Second-order bounds on the dipole moment μ_z of cyclopentadienone

Cyclopentadienone, C₅H₄O, is the planar ring C(O)–CH–CH–CH–CH, numbered 1 to 5 in that order, with O6 on C1. The ring atoms lie on a circle in the yz plane, with z pointing from its centre to C1 and numbers increasing from +z towards +y, and outside bonds are radial. Its bonds, and their symmetric copies, are C1–C2 = 1.51, C2–C3 = 1.35, C3–C4 = 1.49, C1–O6 = 1.21 and C–H = 1.09 Å. Ĥ is the Coulomb Hamiltonian of 6 π electrons (36 more are frozen) in 6 orbitals: π₁² π₂² π₃² of Hartree–Fock (RHF) in cc-pVDZ, and the 3 virtual π combinations closest to the STO-3G space. Its rounded integrals define a finite-basis problem, not the continuum one. Energies are in Eh, with totals counted from E(RHF) = −266.500 Eh. The Fock levels are π₁ −0.562 (37% on O6), π₂ −0.447 (28% on O6), π₃ −0.338 (33% each on C2 and C5), π₄ 0.112 (20% each on C1 and O6), π₅ 0.342 (33% each on C3 and C4) and π₆ 0.367 (43% on C1). Percentages are uncertified weights of orbitals on atoms and, below, of vectors in excitations i → a of the RHF determinant (only the largest are listed).

ψ is the lowest of 95 ¹A₁ states (in C₂v), and A is the dipole moment μ_z, Σqz over all charges q, about the centre of nuclear charge (in D). Operators are projected on these states. Enclose ⟨A⟩ in ψ with a width quadratic in the error of the trial states φ: configuration interaction truncated by excitation rank. A sharp floor under the second level may be used. Bounds are rounded outwards. Widths are taken from the printed bounds; other table entries, intermediate steps and diagnostics use unrounded values.

As exceptions, shares of the width and ratios quoted in the text come from the printed numbers. The bound s on the sine of φ's angle to ψ is rounded up.

The one-electron matrix of A has the rounded eigenvalues −9.77, −4.16, 0.49, 0.52, 6.47, 6.5, and the frozen electrons add −0.68. Filling the unrounded ones from either end with 3 pairs gives A₋ = −27.6 ≤ A ≤ A₊ = 26.3. The second ¹A₁ level (28% π₃² → π₄²), rounded down, is β = 0.235. A verified Cholesky factorization of Ĥ − β plus a rank-one term proves that only ψ lies below it (this step needs the whole matrix, and is not timed below). Let E and a be the means in φ, r = (Ĥ − E)φ, σ = ‖r‖ and f = (A − a)φ. By Temple and Eckart, the sine of φ's angle to ψ is at most s = σ/√(σ² + (β − E)²).

For x ⊥ φ, subtracting [Ĥ, |x⟩⟨φ| − |φ⟩⟨x|] from A leaves ⟨A⟩ unchanged since ψ is an eigenstate (the hypervirial theorem). In φ, the mean becomes a′ = a − 2⟨r, x⟩ and the spread ρ = ‖f − Kx‖, where K is Ĥ − E projected off φ. Splitting ψ along and across φ then puts ⟨A⟩ between a′ ∓ 2sρ + s²(A∓ − a′ ∓ 2σ‖x‖), and solving Kx ≈ f removes the term linear in s.

CISDTQ has E = −0.0826 and σ = 0.01444, so s = 0.01444/√(0.01444² + 0.3176²) ≈ 0.0455. It has a = −3.007, ‖f‖ = 5.999 and ⟨r, f⟩ = −0.000202. On f, K has mean 0.46351 and root mean square 0.47066, so the best multiple is x = (0.46351/0.47066²) f = 2.09 f, with ρ = 5.999×√(1 − (0.46351/0.47066)²) ≈ 1.04. With x minimizing ρ among m vectors f, Kf, …:
m | ms | ρ | ‖x‖ | a′ | 2sρ | lower | upper
0 | – | 6.00 | 0 | −3.007 | 0.545 | −3.7 | −2.4
1 | 0.1 | 1.04 | 12.6 | −3.006 | 0.0946 | −3.16 | −2.85
2 | 0.4 | 0.477 | 13.1 | −3.003 | 0.0433 | −3.10 | −2.89
4 | 0.7 | 0.126 | 13.3 | −3.005 | 0.0114 | −3.07 | −2.93
8 | 1 | 0.0105 | 13.4 | −3.005 | 0.000952 | −3.06 | −2.94
16 | 1 | 2.40×10⁻⁵ | 13.4 | −3.005 | 2.18×10⁻⁶ | −3.06 | −2.94

At m = 8 the bounds are −3.005 − 0.000952 − 0.00206×(24.60 + 0.39) and −3.005 + 0.000952 + 0.00206×(29.30 + 0.39). The two terms in ρ are then 1.6% of the width, against 84% at m = 0. The last x is 68% π₂ → π₄ and 17% π₃ → π₅, and its largest contributions to a′ − a are 0.0014 (π₁² π₂² π₃ → π₄² π₅ π₆²), 0.0012 (π₁² π₂² π₃² → π₄² π₅² π₆²) and −0.00044 (π₁² π₂ π₃² → π₄² π₅² π₆).

Diagonalization gives −3.005, from which these errors are counted. Each row uses the first m within 15% of its best width, and the last column divides its width by 0.648, the distance from RHF's −3.653 to the uncertified true −3.005 (A₋ or A₊ marks a bound no better than that):
φ | dimension | σ | s | error of a | of the last a′ | width at m = 0 | m used | lower | upper | relative width
RHF | 1 | 0.253 | 0.734 | −0.65 | 0.14 | 52 | 2 | −24 | 20 | 68
CISD | 31 | 0.0860 | 0.266 | −0.099 | −0.0069 | 12 | 4 | −5.1 | −0.6 | 6.9
CISDT | 64 | 0.0842 | 0.260 | −0.067 | −0.0077 | 11 | 4 | −5.0 | −0.7 | 6.6
CISDTQ | 89 | 0.0144 | 0.0455 | −0.0026 | −0.00013 | 1.3 | 8 | −3.06 | −2.94 | 0.19
CISDTQ5 | 94 | 0.0130 | 0.0410 | −0.0013 | −0.00013 | 1.2 | 8 | −3.048 | −2.954 | 0.15

From CISD to CISDTQ5, s falls 6.5-fold, the plain width 10-fold and the corrected one 48-fold. The RHF value, −3.6531, is first excluded by CISDTQ, and CISDTQ5 proves that correlation in this space raises ⟨A⟩ by 0.605 to 0.700 D. ⟨A⟩ is negative, as CISD is the first to prove. Of the uncertified shift, 0.648, changes of occupation (chiefly π₁ −0.056, π₂ −0.076, π₃ −0.088, π₄ +0.114 and π₅ +0.056) supply 0.069. The other 0.579 is off-diagonal, A_pq times the density matrix, with its largest terms from π₂–π₄ (2×4.28×0.0261 ≈ 0.22), π₃–π₅ (2×2.87×0.0222 ≈ 0.13) and π₁–π₂ (2×5.32×0.0102 ≈ 0.11).